Raising a lower bound a few operators at a time: 6 electrons in 5 orbitals of the cyclopentadienide ion with its C5–H10 bond stretched to 1.70 Å

The cyclopentadienide ion (C₅H₅⁻, SMILES c1cc[cH-]c1, with its heavy atoms numbered from the left), with its C5–H10 bond stretched from 1.09 to 1.70 Å. Bond lengths in Å: C1–C2, C4–C5, C1–C5 1.39. We keep 6 electrons in 5 localized RHF/6-31G orbitals, and freeze the other 30. Filled in the mean field: 1 = σ(C5–H10), 2 = π(C1–C5–C4), 3 = π(C1–C2). Empty: 4 = σ*(C5–H10), 5 = π*(C2–C1–C5).

Let a_p and b_p remove an up and a down electron from orbital p, and E_pq = a_p†a_q + b_p†b_q. Then H = Σ h_pq E_pq + ½ Σ (pq|rs) (E_pq E_rs − δ_qr E_ps) is defined by these rounded integrals, with h_pq = h_qp and (pq|rs) = (qp|rs) = (rs|pq). Any others are set to zero. That can drop small repulsion integrals. With that and the rounding, this H is only a model of the active space. Energies are in millihartree.
h11 = −1750, h22 = −1724, h33 = −1439, h44 = −1522, h55 = −1221, h14 = −242, h23 = −117, h25 = −97, h35 = 84
(11|11) = 512, (11|22) = 316, (11|33) = 184, (11|44) = 510, (11|55) = 237, (22|22) = 420, (22|33) = 279, (22|44) = 373, (22|55) = 338, (33|33) = 408, (33|44) = 208, (33|55) = 388, (44|44) = 570, (44|55) = 278, (55|55) = 416
(12|12) = 13, (14|14) = 157, (15|15) = 6, (23|23) = 29, (24|24) = 15, (25|25) = 62, (35|35) = 89, (45|45) = 8
(11|14) = −20, (11|23) = 4, (11|25) = 59, (11|35) = −27, (22|14) = 98, (22|23) = 12, (22|25) = 51, (22|35) = −39, (33|14) = 40, (33|23) = 20, (33|25) = −50, (33|35) = 28, (44|14) = 36, (44|23) = 5, (44|25) = 78, (44|35) = −31, (55|14) = 66, (55|23) = 31, (55|25) = −28, (55|35) = −10
(12|15) = 8, (12|24) = 13, (12|45) = 9, (14|25) = 31, (14|35) = −9, (15|24) = 8, (15|45) = 6, (23|25) = −20, (23|35) = −36, (24|45) = 10, (25|35) = 7

E₀ is the lowest energy of this finite-basis H for 6 electrons with total spin 0. ⟨H⟩ is linear in the moments γ_pq = ⟨E_pq⟩ and Γ(pq|rs) = ⟨E_pq E_rs⟩ − δ_qr γ_ps, the spin-free one- and two-electron reduced density matrices (RDMs). As H is real, we can take the state to be real, with γ_pq = γ_qp and Γ(pq|rs) = Γ(rs|pq) = Γ(qp|sr). Minimizing ⟨H⟩ over all values of the moments that meet a chosen set of necessary conditions is a semidefinite program, and gives a lower bound (the variational 2-RDM method, or bootstrap).

Our operators are the excitations E_pq, the triplet excitations M_pq = √6 b_p†a_q, the singlet pairs S_pq = b_q a_p + b_p a_q, the triplet pairs T_pq = √6 a_q a_p, the hole pairs S† and T†, and c_p = √2 a_p and c†. The square roots only clear fractions. Averaging a state over all directions of its spin leaves γ and Γ unchanged, so we always do so, for trial states too. Then γ and Γ determine the averages of our operators' products. Normal ordering gives
⟨E_pq†E_rs⟩ = δ_pr γ_qs + Γ(qp|rs)
⟨M_pq†M_rs⟩ = 3δ_pr γ_qs − Γ(qp|rs) − 2Γ(qs|rp)
⟨S_pq†S_rs⟩ = Γ(pr|qs) + Γ(ps|qr)
⟨T_pq†T_rs⟩ = Γ(pr|qs) − Γ(ps|qr)
For holes, add 2δ_pq w_rs + 2δ_rs w_pq − δ_ps w_rq − δ_rq w_ps to each Γ(pq|rs), where w = δ − γ.

The N-representability conditions that we impose are:
- Sum rules, two for the number of electrons and one for the total spin: Σ γ_pp = 6, Σ_r Γ(pq|rr) = 5γ_pq and Σ_r Γ(pr|rq) = −γ_pq.
- Box bounds: 0 ≤ γ_pp ≤ 2, 0 ≤ Γ(pp|qq) ≤ 4, and any other γ is within ±1 and Γ within ±2.
- ⟨A†A⟩ ≥ 0 for each single operator A above.
- The square O†O has ⟨O†O⟩ ≥ 0 for every real combination O of the operators in a chosen basis, so that their moment matrix ⟨A†B⟩ is positive semidefinite. It has a block for each type of operator, and the constant 1 counts as type E. Complete blocks give the P (S, T), Q (S†, T†) and G (E, M) conditions.

This H is small enough to diagonalize, so we do that first. To make a trial state, we take the main kets of the exact lowest state, and optimize and round their amplitudes. This trial state, which we don't normalize, gives an upper bound. In its kets, pq creates the singlet pair a_p†b_q† + a_q†b_p†, and pp creates a_p†b_p†.
ψ = 200|11 22 33⟩ − 36|22 33 44⟩ − 21|11 22 55⟩ − 11|11 33 55⟩ + 4|22 44 55⟩ − 3|11 33 44⟩ + 3|12 33 45⟩ + 3|14 22 33⟩ − 3|14 25 33⟩ + 2|33 44 55⟩ + |14 22 35⟩
Its energy is U ≈ −5498.221, and its correlation energy, counted from its first ket, is 44. The orbitals hold 1.93, 1.99, 1.98, 0.07 and 0.03 electrons. By the gap we mean U minus the lower bound, and by a gain or loss a rise or fall of the lower bound. We also solve with complete blocks beforehand, and use that bound and E₀ to judge our progress and decide when to stop.

We start from 31 operators, and add 10 by a quick search that, after each solve, takes the candidate with the highest estimated gain per operator. That gives this basis:
Complete blocks: c, c†
Block E: 1, E11, E14, E22, E25, E33, E41, E44, E53, E55
Block M: M11, M22, M23, M25, M33, M35, M44, M55
Block S: S11, S22, S33, S44, S55
Block S†: S11†, S14†, S22†, S25†, S33†, S35†, S44†, S55†
The bound is then −5681.2.

At each step we look for single operators or small groups that would rule out the current minimizer, and shortlist them, mainly by cheap estimates that use ψ. We try each candidate by solving again, and keep the one that raises the bound most per operator. Those that we show or work through are picked afterwards: the winner, and a sample that favours large gains and violations. Choices are made before rounding, and ties or very near ties are broken arbitrarily. Gains, losses and computed bounds follow from the rounded gaps, so a very small gain or loss shows as zero. Moments, matrix entries, weights and other diagnostics are each rounded from unrounded values, so they can disagree in the last digits, or show as zero when small. Numbers are computed in floating point unless they are called proved. Proved bounds are rounded outwards, and the windows between them come from the printed numbers, as do percentages. By the minimizer we mean the optimal moments, taken near their analytic centre if they aren't unique.

In tables, O combines the new operators, and perhaps some already in the basis, so that its square has a negative average at the minimizer.

Steps 1 to 3, showing only what we keep:
step | gap | add | O | ⟨O†O⟩ | in ψ | gain
1 | 183.0 | M14 | M14 + M33 | −7.9 | 0.19 | 87.0
2 | 96.0 | M52 | M14 − 0.6 M52 | −3.3 | 2.2 | 36.1
3 | 59.9 | E35 | E14 − E35 | −3.7 | 0.10 | 30.9

The dual solution is a certificate: it writes ⟨H⟩ as the bound plus nonnegative terms, such as weighted squares. A term's slack is its value in ψ, so the slacks add up to the gap and show where the bound, or ψ, falls short. In a tight certificate, an operator's square can therefore have a large weight only if the operator nearly annihilates ψ. A certificate's split into squares isn't unique, so squares that we quote in different places can come from different splits.

Step 4. The gap is 29.03. We try 22 candidates, and show 10.
(a) The minimizer has Γ(15|24) = −0.41 (0.00 in ψ; coefficient 16 in ⟨H⟩, counting every term with this moment). For A = M14, B = M25, C = M41 and D = M52,
⟨A†A⟩ = 3γ44 − 2Γ(11|44) − Γ(14|41) = 0.23
⟨A†B⟩ = −2Γ(12|54) − Γ(14|52) = 0.12, ⟨B†B⟩ = 3γ55 − 2Γ(22|55) − Γ(25|52) = 0.09
⟨A†C⟩ = −3Γ(14|14) = 1.14, ⟨B†C⟩ = −Γ(14|25) − 2Γ(15|24) = 1.13, ⟨C†C⟩ = 3γ11 − 2Γ(11|44) − Γ(14|41) = 5.70
⟨A†D⟩ = −Γ(14|25) − 2Γ(15|24) = 1.13, ⟨B†D⟩ = −3Γ(25|25) = 0.57, ⟨C†D⟩ = −2Γ(12|54) − Γ(14|52) = 0.12, ⟨D†D⟩ = 3γ22 − 2Γ(22|55) − Γ(25|52) = 5.76
So O = A + B − 0.4C − 0.3D has ⟨O†O⟩ = −0.82, against 0.56 in ψ.
Adding M41 gains 7.46.
(b) The minimizer has Γ(23|44) = −1.79 (0.00 in ψ; coefficient 10 in ⟨H⟩), γ33 = 1.96, γ44 = 0.10, Γ(23|32) = −1.95 and Γ(44|44) = 0.08. For O = E23 + E44,
⟨O†O⟩ = [γ33 + Γ(23|32)] + [γ44 + Γ(44|44)] + 2Γ(23|44) = 0.01 + 0.18 − 3.58 = −3.39, against 0.14 in ψ.
Adding E23 gains 6.09.
(c) The minimizer has γ23 = 0.043 (0.00 in ψ; coefficient −234 in ⟨H⟩), Γ(22|33) = 3.86 (3.94 in ψ), Γ(23|33) = −0.016 (0.000 in ψ; coefficient 40 in ⟨H⟩), γ22 = 1.95, γ33 = 1.960 and Γ(33|33) = 1.95. For O = S23† + 0.8 S33†,
⟨O†O⟩ = [2 − γ22 − γ33 + Γ(22|33) + Γ(23|32)] + 0.64[4 − 4γ33 + 2Γ(33|33)] + 1.6[2Γ(23|33) − 2γ23] = 0.000 + 0.038 − 0.189 = −0.151, against 0.028 in ψ.
Adding S23† gains 3.53.
Gains from other candidates: E32 → 6.01; E52 → 5.18; S25 → 1.91; S12† and S13† → 3.82; T14 and T25 → 3.94; T24 and T34 → 3.35; T14† and T25† → 4.00.
We keep M41, which moves an electron from σ(C5–H10) to σ*(C5–H10) and flips its spin. To see why M14 and M41 go together, note that M14|22 33 44⟩ = −M41|11 22 33⟩. These kets have amplitudes −36 and 200 in ψ, so they cancel in M14 − 0.18 M41. Its square averages to 0.0013 in ψ, against 0.19 for M14 alone. The new certificate has M41 in the square of M14 − 0.21 M22 − 0.17 M41 − 0.16 M55 + …, with weight 94, and its cross terms with M41 supply 98 of the coefficient 157 of Γ(14|14) in ⟨H⟩.

Step 5. The gap is 21.57. We try 22 candidates, and show 8.
The minimizer has Γ(15|42) = 2 (0.00 in ψ; coefficient 16 in ⟨H⟩) and Γ(12|45) = −2.00 (0.00 in ψ; coefficient 18 in ⟨H⟩). For A = T14† and B = T25†,
⟨A†A⟩ = 6 − 3γ11 − 3γ44 + Γ(11|44) − Γ(14|41) = 0
⟨A†B⟩ = Γ(12|45) − Γ(15|42) = −4.00, ⟨B†B⟩ = 6 − 3γ22 − 3γ55 + Γ(22|55) − Γ(25|52) = 0
So O = A + B has ⟨O†O⟩ = −8.0, against less than 0.01 in ψ.
Adding T14† and T25† gains 3.99.
Other candidates:
add | O | ⟨O†O⟩ | in ψ | gain
E23 | E23 + E44 | −3.4 | 0.14 | 6.26
E32 | E32 + E44 | −3.4 | 0.15 | 6.12
M15, M24 | M15 − M24 | −3.9 | 0.01 | 3.86
M53 | M14 − M35 − 0.3 M41 + 0.2 M53 | −0.19 | 0.14 | 1.68
S24, S34 | S24 + S34 | −1.5 | 0.13 | 2.94
S12†, S13† | S12† − S13† | −1.9 | 0.01 | 3.81
T24†, T34† | T24† + T34† | −5.6 | 0.08 | 3.74
We keep E23, which moves an electron from π(C1–C2) to π(C1–C5–C4). Since E23 puts an electron into the nearly full π(C1–C5–C4), it nearly annihilates ψ, and its square averages to only 0.0089 there. The new certificate has E23 in the square of E23 − 0.9 E11 − 0.84 E44 + 0.51 E33 + …, with weight 16, and its cross terms with E23 supply 16 of the coefficient 40 of Γ(23|33) in ⟨H⟩.

Step 6. The gap is 15.31. We try 22 candidates, and show 7.
Terms with most slack, taking at most one from each block: the square of E25 + 0.48 E44 + 0.36 E11 − 0.34 + … with weight 151 has 4.8; 2.0(2 − Γ(15|42)) has 4.0.
The minimizer has Γ(12|45) = −2.00 (0.00 in ψ; coefficient 18 in ⟨H⟩), γ44 = 0.08, γ55 = 0.05, Γ(11|55) = 0.06, Γ(15|42) = 2, Γ(15|51) = −0.03, Γ(22|44) = 0.09 and Γ(24|42) = −0.04. For O = M15 − M24,
⟨O†O⟩ = [3γ55 − 2Γ(11|55) − Γ(15|51)] + [3γ44 − 2Γ(22|44) − Γ(24|42)] + 2[2Γ(12|45) + Γ(15|42)] = 0.06 + 0.10 − 4.00 = −3.84, against 0.01 in ψ.
Adding M15 and M24 gains 3.82, though neither helps alone.
Other candidates:
add | O | ⟨O†O⟩ | in ψ | gain
E52 | E14 + 0.2 E41 + 0.1 E52 | −0.025 | 0.0091 | 5.62
M32 | M32 + 0.9 M14 | −0.72 | 0.22 | 0.50
M53 | M35 − 0.9 M14 + 0.2 M41 − 0.2 M53 | −0.12 | 0.063 | 1.20
S12†, S34† | S12† − S34† | −0.44 | 0.025 | 0.03
T14, T25 | T14 + T25 | −7.9 | 0.07 | 3.95
T14†, T25† | T14† + T25† | −8.0 | <0.01 | 3.99
We keep E52, which moves an electron from π(C1–C5–C4) to π*(C2–C1–C5). The new certificate has E52 in the square of E14 + 0.71 E25 + 0.12 E52 + 0.57 + …, with weight 127, and its cross terms with E52 supply 30 of the coefficient 62 of Γ(14|25) in ⟨H⟩.

Step 7. The gap is 9.69. We try 22 candidates, and show 7.
Slack in each block or other part of the certificate, leaving out any that rounds to zero: box bounds 4.0, single operators 0.2, E 2.2, M 1.4, S 0.1, S† 1.8.
Terms with most slack: 2.0(2 − Γ(15|42)) has 4.0; the square of S25† + 0.71 S22† + 0.19 S14† + 0.08 S44† + … with weight 62 has 1.0.
(a) The minimizer has Γ(15|42) = 2 (0.00 in ψ; coefficient 16 in ⟨H⟩), γ11 = 1.93, γ55 = 0.04, Γ(11|22) = 3.84, Γ(12|21) = −1.92, Γ(12|45) = −2.00, Γ(44|55) = 0.04 and Γ(45|54) = −0.02. For O = M21 + M45,
⟨O†O⟩ = [3γ11 − 2Γ(11|22) − Γ(12|21)] + [3γ55 − 2Γ(44|55) − Γ(45|54)] − 2[Γ(12|45) + 2Γ(15|42)] = 0.03 + 0.06 − 4.00 = −3.91, against 0.10 in ψ.
Adding M21 and M45 would constrain Γ(15|42), whose box-bound term has slack 4.0. They gain 3.92, though neither helps alone.
(b) The minimizer has Γ(15|42) = 2 (0.00 in ψ; coefficient 16 in ⟨H⟩) and Γ(12|45) = −2.00 (0.00 in ψ; coefficient 18 in ⟨H⟩). For A = T14† and B = T25†,
⟨A†A⟩ = 6 − 3γ11 − 3γ44 + Γ(11|44) − Γ(14|41) = 0
⟨A†B⟩ = Γ(12|45) − Γ(15|42) = −4.00, ⟨B†B⟩ = 6 − 3γ22 − 3γ55 + Γ(22|55) − Γ(25|52) = 0
So O = A + B has ⟨O†O⟩ = −8.0, against less than 0.01 in ψ.
Adding T14† and T25† would constrain Γ(15|42), whose box-bound term has slack 4.0. They gain 4.00.
Gains from other candidates: E15 and E24 → 3.96; M15 and M24 → 3.92; M32 → 0.60; M53 → 1.05; T14 and T25 → 3.96.
We keep T14† and T25†. Since T25† puts an electron into the nearly full π(C1–C5–C4), it nearly annihilates ψ, and its square averages to only 0.0026 there. The new certificate has T25† in the square of T25† + 0.09 T14†, with weight 5.5.

If a square averages to −v at the minimizer, forcing it up to zero should raise the bound by about kv²/2, where k is its stiffness. A new operator often gains more than that, since it allows other squares too. One extra solve gives the stiffness of every square: 1/k = gᵀ(∇²Φ)⁻¹g, where g is the gradient of that average with respect to the independent moments, and Φ = −μ Σ log det is the interior-point solver's barrier, summed over the blocks and scalar inequalities, at the central path's point with μ = gap/200. These estimates can be a poor guide, so we leave them out at steps where box bounds account for much of the gap, and out of a step's table, or its set of worked examples, if that has an estimate far above the gap.

Step 8. The gap is 5.69. We try 22 candidates, and show 11.
Slack by part: single operators 0.2, E 2.2, M 1.4, S 0.1, S† 1.7, T† 0.1.
Terms with most slack: the square of S25† + 0.71 S22† + 0.18 S14† + 0.08 S44† + … with weight 62 has 1.0; the square of E25 + 0.79 E14 + 0.56 E44 − 0.42 E55 + … with weight 93 has 1.0.
(a) The minimizer has Γ(15|34) = 0.23 (−0.01 in ψ; coefficient 0 in ⟨H⟩). For A = M35, B = M14, C = M41 and D = M53,
⟨A†A⟩ = 3γ55 − 2Γ(33|55) − Γ(35|53) = 0.07
⟨A†B⟩ = −2Γ(13|54) − Γ(14|53) = −0.092, ⟨B†B⟩ = 3γ44 − 2Γ(11|44) − Γ(14|41) = 0.21
⟨A†C⟩ = −Γ(14|35) − 2Γ(15|34) = −0.51, ⟨B†C⟩ = −3Γ(14|14) = 1.05, ⟨C†C⟩ = 3γ11 − 2Γ(11|44) − Γ(14|41) = 5.75
⟨A†D⟩ = −3Γ(35|35) = 0.63, ⟨B†D⟩ = −Γ(14|35) − 2Γ(15|34) = −0.51, ⟨C†D⟩ = −2Γ(13|54) − Γ(14|53) = −0.09, ⟨D†D⟩ = 3γ33 − 2Γ(33|55) − Γ(35|53) = 5.89
So O = A − 0.9B + 0.2C − 0.2D has ⟨O†O⟩ = −0.14, against 0.063 in ψ.
Adding M53 would give the enlarged matrix the lowest eigenvalue −0.089, whose eigenvector's square has stiffness 52, which suggests a gain of 0.21. It gains 1.04.
(b) The minimizer has Γ(13|24) = 0.09 (0.00 in ψ; coefficient 0 in ⟨H⟩). For A = M14, B = M32 and C = M41,
⟨A†A⟩ = 3γ44 − 2Γ(11|44) − Γ(14|41) = 0.21
⟨A†B⟩ = −2Γ(13|24) − Γ(14|23) = −0.17, ⟨B†B⟩ = 3γ22 − 2Γ(22|33) − Γ(23|32) = 0.06
⟨A†C⟩ = −3Γ(14|14) = 1.05, ⟨B†C⟩ = −2Γ(12|34) − Γ(14|32) = −0.03, ⟨C†C⟩ = 3γ11 − 2Γ(11|44) − Γ(14|41) = 5.75
So O = A + 0.9B − 0.2C has ⟨O†O⟩ = −0.23, against 0.057 in ψ.
Adding M32 would give eigenvalue −0.15 and stiffness 7.9, so we expect 0.09. It gains 0.60.
Gains from other candidates: E15 and E54 → 0.33; E24 and E31 → 0.05; M15 and M54 → 0.39; M24 and M45 → 0.24; S14 → 0.65; S35 → 0.04; S23† → 1.06; T15† and T24† → 0.12; T35† → 0.70.
We keep S23†, which puts a singlet pair into π(C1–C5–C4) and π(C1–C2).

Step 9. The gap is 4.63. We try 22 candidates, and show 9.
The off-diagonal moments that lower the minimizer's energy most, relative to ψ, are Γ(14|25) = −0.13 (−0.09 in ψ; coefficient 62 in ⟨H⟩), Γ(11|25) = −0.022 (−0.001 in ψ; coefficient 118 in ⟨H⟩) and Γ(25|44) = −0.015 (−0.001 in ψ; coefficient 156 in ⟨H⟩).
add | lowest eigenvector of the enlarged matrix | eigenvalue −v | eigenvector's square in ψ | k | kv²/2 | gain
E12, E24, E45 | 0.7 E45 + 0.6 E24 + 0.2 E12 | −0.064 | 0.013 | 320 | 0.66 | 0.56
E12, E45 | 0.9 E45 + 0.5 E12 | −0.013 | 0.023 | 1100 | 0.09 | 0.10
M24, M45 | 0.7 M24 − 0.7 M45 | −0.18 | 0.044 | 28 | 0.45 | 0.28
M32 | 0.6 M23 + 0.5 M32 − 0.5 M44 + 0.2 M33 + … | −0.033 | 0.0087 | 130 | 0.07 | 0.34
S14 | 0.7 S55 + 0.7 S14 + 0.07 S33 + 0.04 S22 + … | −0.13 | 0.003 | 130 | 1.1 | 0.63
S25 | 0.7 S44 + 0.7 S25 + 0.1 S11 + … | −0.13 | 0.013 | 75 | 0.63 | 0.41
S15†, S24†, S34† | 0.8 S24† + 0.5 S34† + 0.2 S15† | −0.018 | 0.012 | 420 | 0.07 | 0.05
S24†, S34† | 0.8 S24† + 0.6 S34† | −0.014 | 0.010 | 400 | 0.04 | 0.03
T35† | 0.7 T25† + 0.7 T35† | −0.012 | 0.0013 | 3200 | 0.23 | 0.25
We keep S14, which takes a singlet pair from σ(C5–H10) and σ*(C5–H10). The new certificate has S14 in the square of S55 + 0.1 S33 + 0.07 S22 + 0.06 S14 + …, with weight 47, and its cross terms with S14 supply 12 of the coefficient 12 of Γ(15|45) in ⟨H⟩.

Step 10. The gap is 4.00. We try 22 candidates.
Slack by part: single operators 0.24, E 1.30, M 1.17, S 0.11, S† 1.05, T† 0.13.
As a check, we then solve for each operator not yet in block E, with these gains: E12 → 0.00; E13 → 0.00; E15 → 0.00; E21 → 0.00; E24 → 0.00; E31 → 0.00; E32 → 0.14; E34 → 0.00; E42 → 0.00; E43 → 0.00; E45 → 0.00; E51 → 0.00; E54 → 0.00.
And for each not yet in block M: M12 → 0.00; M13 → 0.00; M15 → 0.00; M21 → 0.00; M24 → 0.00; M31 → 0.00; M32 → 0.32; M34 → 0.00; M42 → 0.00; M43 → 0.00; M45 → 0.00; M51 → 0.00; M53 → 0.30; M54 → 0.00.
And for each not yet in block S: S12 → 0.00; S13 → 0.00; S15 → 0.00; S23 → 0.11; S24 → 0.00; S25 → 0.17; S34 → 0.00; S35 → 0.01; S45 → 0.00.
And for each not yet in block T†: T12† → 0.00; T13† → 0.00; T15† → 0.00; T23† → 0.00; T24† → 0.00; T34† → 0.00; T35† → 0.24; T45† → 0.00.
The best of these is also the best of our candidates. We keep M32, which moves an electron from π(C1–C5–C4) to π(C1–C2) and flips its spin. The new certificate has M32 in the square of M44 + 0.99 M11 + 0.94 M22 + 0.84 M55 − 0.46 M32 + …, with weight 19, and its cross terms with M32 supply 14 of the coefficient 62 of Γ(23|55) in ⟨H⟩.

Step 11. The gap is 3.68. We try 22 candidates, and show 8.
(a) The minimizer has Γ(12|54) = −0.053 (−0.020 in ψ; coefficient 18 in ⟨H⟩), γ11 = 1.929, γ44 = 0.08, Γ(12|21) = −1.920 and Γ(45|54) = −0.02. For O = E21 + 0.6 E54,
⟨O†O⟩ = [γ11 + Γ(12|21)] + 0.36[γ44 + Γ(45|54)] + 1.2Γ(12|54) = 0.009 + 0.022 − 0.064 = −0.033, against 0.010 in ψ.
Adding E21 and E54 would give eigenvalue −0.024 and stiffness 1600, so we expect 0.46. They gain 0.66, though neither helps alone.
(b) The minimizer has Γ(24|54) = −0.045 (0.00 in ψ; coefficient 20 in ⟨H⟩), Γ(11|11) = 1.92, Γ(12|15) = 0.01, Γ(14|14) = −0.35, Γ(22|55) = 0.04, Γ(25|52) = −0.02 and Γ(44|44) = 0.071. For O = S25 + S44 + 0.2 S11,
⟨O†O⟩ = [Γ(22|55) + Γ(25|52)] + 2Γ(44|44) + 0.08Γ(11|11) + 4Γ(24|54) + 0.8Γ(12|15) + 0.8Γ(14|14) = 0.020 + 0.142 + 0.154 − 0.180 + 0.008 − 0.280 = −0.136, against 0.028 in ψ.
Adding S25 would give eigenvalue −0.074 and stiffness 62, so we expect 0.17. It gains 0.16.
(c) The minimizer has γ44 = 0.078 (0.066 in ψ) and Γ(12|54) = −0.053 (−0.020 in ψ; coefficient 18 in ⟨H⟩). For A = T24† and B = T15†,
⟨A†A⟩ = 6 − 3γ22 − 3γ44 + Γ(22|44) − Γ(24|42) = 0
⟨A†B⟩ = Γ(12|54) − Γ(14|52) = −0.080, ⟨B†B⟩ = 6 − 3γ11 − 3γ55 + Γ(11|55) − Γ(15|51) = 0.19
So O = A + 0.4B has ⟨O†O⟩ = −0.034, against 0.021 in ψ.
Adding T15† and T24† would give eigenvalue −0.029 and stiffness 620, so we expect 0.26. They gain 0.15, though neither helps alone.
Gains from other candidates: E32 → 0.10; M24 and M45 → 0.08; S12†, S13† and S45† → 0.16; S12† and S45† → 0.12; T12† and T13† → 0.04.
We keep E21 and E54.

Step 12. The gap is 3.02. We try 22 candidates, and show 9.
Terms with most slack: the square of S25† + 0.56 S22† − 0.15 S33† + 0.09 S11† + … with weight 78 has 1.0; the square of E14 + 0.87 E25 + 0.32 E44 − 0.24 E55 + … with weight 103 has 0.5.
(a) The minimizer has Γ(24|54) = −0.078 (0.00 in ψ; coefficient 20 in ⟨H⟩), γ44 = 0.08, γ55 = 0.03, Γ(22|44) = 0.14, Γ(24|42) = −0.07, Γ(44|55) = 0.02 and Γ(45|54) = −0.01. For O = M24 − 0.9 M45,
⟨O†O⟩ = [3γ44 − 2Γ(22|44) − Γ(24|42)] + 0.81[3γ55 − 2Γ(44|55) − Γ(45|54)] + 5.4Γ(24|54) = 0.03 + 0.05 − 0.42 = −0.34, against 0.073 in ψ.
Adding M24 and M45 would give eigenvalue −0.19 and stiffness 43, so we expect 0.78. They gain 0.47, though neither helps alone.
(b) The minimizer has Γ(22|55) = 0.04, Γ(25|52) = −0.02 and Γ(44|44) = 0.07. For O = S25 + 0.7 S44,
⟨O†O⟩ = [Γ(22|55) + Γ(25|52)] + 0.98Γ(44|44) + 2.8Γ(24|54) = 0.020 + 0.069 − 0.218 = −0.129, against 0.088 in ψ.
Adding S25 would give eigenvalue −0.14 and stiffness 110, so we expect 1.1. It gains 0.62.
(c) The minimizer has Γ(12|15) = 0.014 (0.000 in ψ; coefficient 16 in ⟨H⟩), γ11 = 1.930, γ55 = 0.032, Γ(12|21) = −1.912 and Γ(15|51) = −0.032. For O = E15 − 0.5 E21,
⟨O†O⟩ = [γ55 + Γ(15|51)] + 0.25[γ11 + Γ(12|21)] − Γ(12|15) = 0.0000 + 0.0045 − 0.0140 = −0.0095, against 0.0035 in ψ.
Adding E15 would give eigenvalue −0.013 and stiffness 10000, so we expect 0.85. It gains 0.50.
Gains from other candidates: E12 and E45 → 0.17; E24 and E45 → 0.52; E32 → 0.08; M53 → 0.05; S35 → 0.02; S12† and S45† → 0.05.
We keep S25, which takes a singlet pair from π(C1–C5–C4) and π*(C2–C1–C5). The new certificate has S25 in the square of S55 − 0.61 S44 − 0.28 S25 + 0.11 S33 + …, with weight 19, and its cross terms with S25 supply 13 of the coefficient 20 of Γ(24|54) in ⟨H⟩.

Step 13. The gap is 2.401. We try 22 candidates, and show 9.
(a) The minimizer has Γ(11|22) = 3.835 (3.854 in ψ) and Γ(15|24) = −0.05 (0.00 in ψ; coefficient 16 in ⟨H⟩). For A = S12† and B = S45†,
⟨A†A⟩ = 2 − γ11 − γ22 + Γ(11|22) + Γ(12|21) = 0.0037
⟨A†B⟩ = Γ(14|25) + Γ(15|24) = −0.143, ⟨B†B⟩ = 2 − γ44 − γ55 + Γ(44|55) + Γ(45|54) = 1.90
So O = A + 0.1B has ⟨O†O⟩ = −0.0059, against 0.0058 in ψ.
Adding S12† and S45† would give eigenvalue −0.0070 and stiffness 13000, so we expect 0.32. They gain 0.183, though neither helps alone.
(b) The minimizer has Γ(12|54) = −0.033 (−0.020 in ψ; coefficient 18 in ⟨H⟩) and Γ(12|12) = 0.017 (0.005 in ψ; coefficient 13 in ⟨H⟩). For A = E21, B = E54 and C = E12,
⟨A†A⟩ = γ11 + Γ(12|21) = 0.0154
⟨A†B⟩ = Γ(12|54) = −0.0332, ⟨B†B⟩ = γ44 + Γ(45|54) = 0.071
⟨A†C⟩ = Γ(12|12) = 0.017, ⟨B†C⟩ = Γ(12|45) = −0.001, ⟨C†C⟩ = γ22 + Γ(12|21) = 0.07
So O = A + 0.4B − 0.2C has ⟨O†O⟩ = −0.0036, against 0.0054 in ψ.
Adding E12 would give eigenvalue −0.0032 and stiffness 39000, so we expect 0.20. It gains 0.212.
Gains from other candidates: E24 → 0.022; E31 → 0.010; E32 → 0.072; E34 → 0.004; M24 and M34 → 0.030; M24, M34 and M42 → 0.038; T12† and T13† → 0.043.
We keep E12, which moves an electron from π(C1–C5–C4) to σ(C5–H10).

With 15 operators added, the bound is −5500.410 and the gap is 2.189. We stop here, because little is left to gain in this way.

To judge what completing one block would gain, we can add up kv²/2 over the negative eigenvectors that it would have at the last minimizer:
block | lowest eigenvalue | Σ kv²/2 | gain
E | −0.019 | 0.004 | 0.387
M | −0.051 | 0.008 | 0.158
S | −0.014 | 0.010 | 0.020
S† | −0.019 | 0.029 | 0.182
T | 0.011 | 0 | 0.000
T† | −0.047 | 0.028 | 0.124
Completing every block, which gives all of P, Q and G, would leave a gap of 1.719. Adding the T1 and T2 conditions as well, ⟨O†O + OO†⟩ ≥ 0 for every cubic O, would leave 0.321.

Call an orbital full if it holds over 1.5 electrons in ψ, empty if under 0.5, and otherwise half-full. This is what the bound loses when a whole class of operators is taken out of the basis, leaving aside the constant and any linear operators:
block | takes electrons from | puts them into | operators | loss
E | full | full | 6 | 219.0
E | empty | full | 3 | 221.1
E | full | empty | 3 | 145.9
E | empty | empty | 3 | 4.47
M | full | full | 5 | 54.0
M | empty | full | 3 | 34.7
M | full | empty | 2 | 31.9
M | empty | empty | 2 | 0.078
S | full, full | – | 3 | 1.14
S | empty, full | – | 2 | 1.57
S | empty, empty | – | 2 | 11.85
S† | – | full, full | 4 | 10.22
S† | – | empty, full | 3 | 5.34
S† | – | empty, empty | 2 | 6.02
T† | – | empty, full | 2 | 0.290

A cheaper search takes the candidate with the highest score per operator at each step, without trying the others. Let −v be the lowest eigenvalue that the candidate's block would have at the minimizer, and s the average in ψ of that eigenvector's square. To offset the factors √6, we divide the violations in blocks M, T and T† by 3 before comparing them. From the same start, each score picks up to 13 operators, and stops sooner if it finds no candidate that fits. These are its picks, and the gap after each:
By the violation v: M14 → 96.0; E32 → 84.8; E35 → 50.9; E12 and E54 → 46.9; S12† and S45† → 14.55; S25 → 13.14; S14 → 12.69; E21 → 11.57; E52 → 5.17; E23 → 4.04; E45 → 3.93.
By the relative violation v/(v + s): M14 → 96.0; E35 → 60.1; S25 → 57.5; E23 → 49.3; S23† → 46.1; S14 → 45.7; M32 → 45.3; S35 → 45.3; E52 → 38.5; E32 → 38.4; M41 → 9.40; M53 → 9.39; M52 → 7.36.
By their product v²/(v + s): M14 → 96.0; E32 → 84.8; E35 → 50.9; E15 and E24 → 47.0; E42 → 19.78; S25 → 18.01; S14 → 17.52; S23† → 14.15; S12† and S45† → 9.54; E52 → 4.00; E23 → 3.80.
The search above left 3.02 after 13 operators.

The sum-of-squares certificate for the conditions that we chose, rounded to rational numbers and verified in exact arithmetic, proves E₀ ≥ −5500.410. These are some of its main squares:
weight | operator | slack
240 | E14 − 0.31 E11 − 0.24 E44 + 0.94 + … | 0.36
131 | S33† + 0.39 S23† − 0.18 S25† + 0.15 S22† + … | 0.03
127 | E25 + 0.56 E44 + 0.46 E11 − 0.68 + … | 0.38
58 | S55 + 0.1 S33 − 0.06 S25 + 0.06 S22 + … | 0.08
48 | S11† − 0.37 S14† + 0.2 S22† + 0.18 S44† + … | 0.05
16 | M14 + 0.77 M25 − 0.2 M41 + 0.14 M11 + … | 0.08
The sum E11 + E44 counts the electrons in σ(C5–H10) and σ*(C5–H10) together, and that number fluctuates much less than its parts: its variance is 0.0009 in ψ, against 0.12 for E11 alone.

With the trial state, we have proved −5500.410 ≤ E₀ ≤ −5498.220, a window of 2.190, or 5.0% of ψ's correlation energy. Our earlier diagonalization gave E₀ ≈ −5498.530, so the lower bound is off by 1.880 and the upper by 0.310.